Cutting a C₁₂H₁₂ hydrocarbon with one pentagon into fragments: lower bounds in the Hubbard model

The molecule is C₁₂H₁₂, with the SMILES C=CC=C(C=C)C=C1C=CC=C1. Its 12 carbons, numbered in that order, have one π orbital each, and the 12 bonds are 1–2–3–4–5–6, 7–8–9–10–11–12, 4–7 and 8–12. The Hamiltonian is H = −t Σ hᵢⱼ + U Σ nᵢ↑nᵢ↓, where hᵢⱼ = Σσ (c†ᵢσ cⱼσ + h.c.) hops along a bond. Here t = 1 and U = 4, so energies are in units of t.

We bound E₀, the lowest energy of this finite lattice model with 12 π electrons, using interacting pieces of at most five atoms.

Bounds are rounded outwards (lower ones down, upper ones up, after a tiny safety margin that can shift even round values). Gaps and percentages come from the printed numbers.

From above, the best determinant found, which breaks spin symmetry with |n↑ − n↓| up to 0.88, gives −5.244 and a Lanczos vector of spin 0 over 853,776 determinants gives E₀ ≤ −6.744, with a hopping energy of −11.5. For a lower bound, put xᵢ = nᵢ − 1 and qᵢ = xᵢ²/2. Since Σxᵢ = 0, the on-site terms equal 4Σqᵢ, and any multiple μΣxᵢ can be subtracted. If H is cut into pieces, E₀ is at least the sum of their lowest eigenvalues, each taken over all electron numbers N and spins S (Anderson's bound).

Start with the bonds. Each term is shared equally among those of the 12 pieces that contain it. Here μ = 0. Like pieces share a row.

piece | how many | N, S | energy ≥
−h₁₂ + 4q₁ + 2q₂ | 2 | 2, 0 | −1.0001
−h₂₃ + 2(q₂ + q₃) | 4 | 2, 0 | −1.2361
−h₃₄ + 2q₃ + (4/3)q₄ | 6 | 2, 0 | −1.3334

So E₀ ≥ −2×1.0001 − 4×1.2361 − 6×1.3334 = −14.9450. The pieces' ground states disagree: ⟨q₅⟩ is 0.100 in {5, 6} but 0.154 in {4, 5} (the symmetry-averaged trial state has 0.098). Moving a little of a term to the piece where it contributes the higher energy raises the sum.

The next table tunes the shares, then adds a free-electron piece that spans the whole graph (its minimum is −Σ|one-electron levels|), and then lets overlapping pieces trade terms Sᵢ·Sⱼ, xᵢxⱼ and longer hops that cancel in the sum. Each entry has its own tuned μ. A piece that lies inside a larger one is dropped. A linking piece is a bond that those rings miss, with its neighbours if that makes at most six.

pieces | how many | atoms in each | equal | tuned | free piece | trades | gap/hopping energy | seconds
bonds | 12 | 2 | −14.945 | −14.833 | −11.679 | −11.679 | 43% | 1.2
stars (an atom and its neighbours) | 10 | 3–4 | −9.307 | −8.138 | −8.138 | −7.987 | 11% | 2.1
connected triples | 14 | 3 | −9.893 | −8.845 | −8.776 | −8.629 | 16% | 2.5
pentagons with linking pieces | 6 | 4–5 | −8.557 | −7.237 | −7.237 | −7.120 | 3.3% | 8.1
connected sets of four | 18 | 4 | −9.880 | −7.889 | −7.889 | −7.364 | 5.4% | 11
bonds with all their neighbours | 10 | 4–5 | −9.201 | −7.727 | −7.727 | −7.219 | 4.1% | 7.7

For the pentagons with linking pieces, the three steps remove 73%, 0% and 6% of the equal shares' gap.

Here is a whole certificate on the pentagons with linking pieces, with the shares from the column “tuned” rounded. Here μ = −0.15. One piece is left with no terms. A piece's slack is its mean in the trial state less its bound.

piece | copies | N, S | energy ≥ | slack
−(h₁₂ + h₂₃) − 0.35h₃₄ + 4(q₁ + q₂) + 3.15q₃ − 0.35q₄ + 0.15(x₁ + x₂) + 0.05x₃ | 1 | 3, 1/2 | −1.541 | 0.073
−0.4h₃₄ − 0.85h₄₅ − 0.35h₄₇ − h₅₆ + 0.5q₃ + 2.6q₄ + 4(q₅ + q₆) + 0.05x₃ + 0.1x₄ + 0.15(x₅ + x₆) | 1 | 5, 1/2 | −1.642 | 0.102
−0.25h₃₄ − 0.15(h₄₅ + h₇₈) − 0.35h₄₇ + 0.35q₃ + 1.6q₄ + 1.35q₇ + 0.15q₈ + 0.05(x₃ + x₄ + x₈) + 0.1x₇ | 1 | 5, 1/2 | −0.520 | 0.088
−0.3h₄₇ − 0.85h₇₈ − 0.35(h₈₉ + h₈,₁₂) + 0.15(q₄ + q₉ + q₁₂) + 2.65q₇ + 3.6q₈ + 0.05(x₇ + x₈) − 0.05(x₉ + x₁₂) | 1 | 6, 0 | −1.118 | 0.201
−0.65(h₈₉ + h₈,₁₂) − (h₉,₁₀ + h₁₀,₁₁ + h₁₁,₁₂) + 0.25q₈ + 3.85(q₉ + q₁₂) + 4(q₁₀ + q₁₁) + 0.05x₈ + 0.2(x₉ + x₁₂) + 0.15(x₁₀ + x₁₁) | 1 | 5, 1/2 | −2.431 | 0.045

So E₀ ≥ −1.541 − 1.642 − 0.520 − 1.118 − 2.431 = −7.252. The slacks add up to 0.509, which is this certificate's gap up to rounding, and 39% of that lies in the piece on {4, 7, 8, 9, 12}. The best entry in the table of all the cuts gives −7.120 ≤ E₀ ≤ −6.744.